The second heavy-hole miniband of a GaAs/AlGaAs superlattice with six layers in 20.8 nm

At zero in-plane momentum, a heavy hole's envelope u(z) has H = −(d/dz) p (d/dz) + V, with p = (38.1/m) meV nm² for a relative mass m. These model layers repeat without end:

layer | material | d (nm) | V (meV) | m
1 | Al0.2Ga0.8As | 1.5 | 100 | 0.37
2 | GaAs | 6 | 0 | 0.35
3 | Al0.4Ga0.6As | 1.5 | 200 | 0.39
4 | GaAs | 7 | 0 | 0.35
5 | Al0.4Ga0.6As | 0.8 | 200 | 0.39
6 | GaAs | 4 | 0 | 0.35

Enclose miniband 2 for all Bloch vectors, in meV.

All bounds are rounded outwards (lower ones down, upper ones up). Widths, gaps and percentages come from the printed bounds.

A free (Neumann) cut lets u jump, so it can only lower the levels. A hard (Dirichlet) one forces u = 0, and can only raise them. Neither leaves any dependence on the Bloch vector. Cutting all six interfaces leaves boxes with levels V + p(jπ/d)², from j = 0 if free and j = 1 if hard. Here p ≈ 103, 108.857, 97.7, 108.857, 97.7, 108.857 and pπ²/d² ≈ 452, 29.8, 429, 21.9, 1507, 67.1. Rounded outwards, the free levels start 0, 0, 0 and the hard ones 22, 30, 68.

Cutting through the middles of layers 1, 3 and 5 leaves three wells.

between layers | lowest free levels ≥ | lowest hard levels ≤
1 and 3 | 14.21, 56.76 | 20.21, 80.73
3 and 5 | 12.00, 48.70 | 16.71, 66.81
5 and 1 | 21.12 | 41.67

Sorted, these put miniband 2 in [14.21, 20.21] and miniband 3 above 21.12, which proves a gap between them.

Each level is certified by a count. A layer's solution with end values u and w gives ⟨H − E⟩ = a(u² + w²) − 2buw, where q = √(|E − V|/p), a = pq cot qd and b = pq/sin qd (hyperbolic if E < V). Adding these forms gives an exact Schur complement, a cyclic matrix in which neighbouring interfaces couple by −b (the last by +b if u is antiperiodic). So the levels below E number Σ ⌊qd/π⌋, over layers with E > V, plus that matrix's negative pivots (Wittrick–Williams).

By Floquet theory the bottom of miniband 2 is the second antiperiodic level. At E = 16.37, with p and q unrounded in the later columns:

layer | E − V | q | qd | a | b
1 | −83.63 | 0.9012 | 1.352 | 106.119 | 51.475
2 | 16.37 | 0.3878 | 2.327 | −39.797 | 58.015
3 | −183.63 | 1.3710 | 2.057 | 138.392 | 34.831
4 | 16.37 | 0.3878 | 2.715 | −92.762 | 101.915
5 | −183.63 | 1.3710 | 1.097 | 167.558 | 100.680
6 | 16.37 | 0.3878 | 1.551 | 0.829 | 42.222

From the interface before layer 1, the diagonal is 106.948, 66.322, 98.595, 45.630, 74.796, 168.387 and the corner entry 42.222. These rounded entries have pivots 107, 41.5, 17.6, −23.4, 519, 0.88, of the same signs as the exact ones, so the count is 0 + 1 = 1 and the bottom is above 16.37.

The top of miniband 2 is the second periodic level. At E = 16.92:

layer | E − V | q | qd | a | b
1 | −83.08 | 0.8982 | 1.347 | 105.897 | 51.568
2 | 16.92 | 0.3943 | 2.366 | −43.723 | 61.266
3 | −183.08 | 1.3690 | 2.053 | 138.213 | 34.889
4 | 16.92 | 0.3943 | 2.760 | −106.878 | 115.173
5 | −183.08 | 1.3690 | 1.095 | 167.431 | 100.736
6 | 16.92 | 0.3943 | 1.577 | −0.266 | 42.918

From the interface before layer 1, the diagonal is 105.631, 62.174, 94.490, 31.335, 60.553, 167.165 and the corner entry −42.918. These rounded entries have pivots 106, 37.0, −7.0, 206, −3.8, 168, of the same signs as the exact ones, so the count is 0 + 2 = 2 and the top is below 16.92.

Bisecting on the same count gives the levels for each choice of cut:

cut at | bottom ≥ | top ≤ | excess over the last row's width | time
every interface | 0 | 30 | 5456% | –
every barrier | 14.21 | 20.21 | 1011% | 0.3 s
middle of layer 1 only | 15.14 | 19.31 | 672% | 94 ms on average
middle of layer 2 only | 15.0 | 28.5 | 2400% | –
middle of layer 3 only | 15.77 | 17.26 | 176% | –
middle of layer 4 only | 14.1 | 28.8 | 2622% | –
middle of layer 5 only | 16.284 | 17.052 | 42% | –
middle of layer 6 only | 15.89 | 17.16 | 135% | –
no cut | 16.372 | 16.912 | – | 88 ms

The free cut in layer 1 loses about 1.2 at the bottom. Adding γu² just after it and subtracting γu² just before it changes nothing in the uncut crystal, but makes the bound 15.924 at γ = 21, 16.372 at γ = 42 and 14.058 at γ = 85 meV nm. These γ are chosen from the uncut crystal's edge state, as about half, once and twice its p(du/dz)/u ≈ 42.3 there.

With no cut, the bottom is also at most 16.373 and the top at least 16.911, so the width lies in [0.538, 0.540]. Miniband 1 ends in [13.834, 13.835], so the gap below lies in [2.537, 2.539]. Miniband 3 starts in [29.679, 29.680], so the gap above lies in [12.767, 12.769].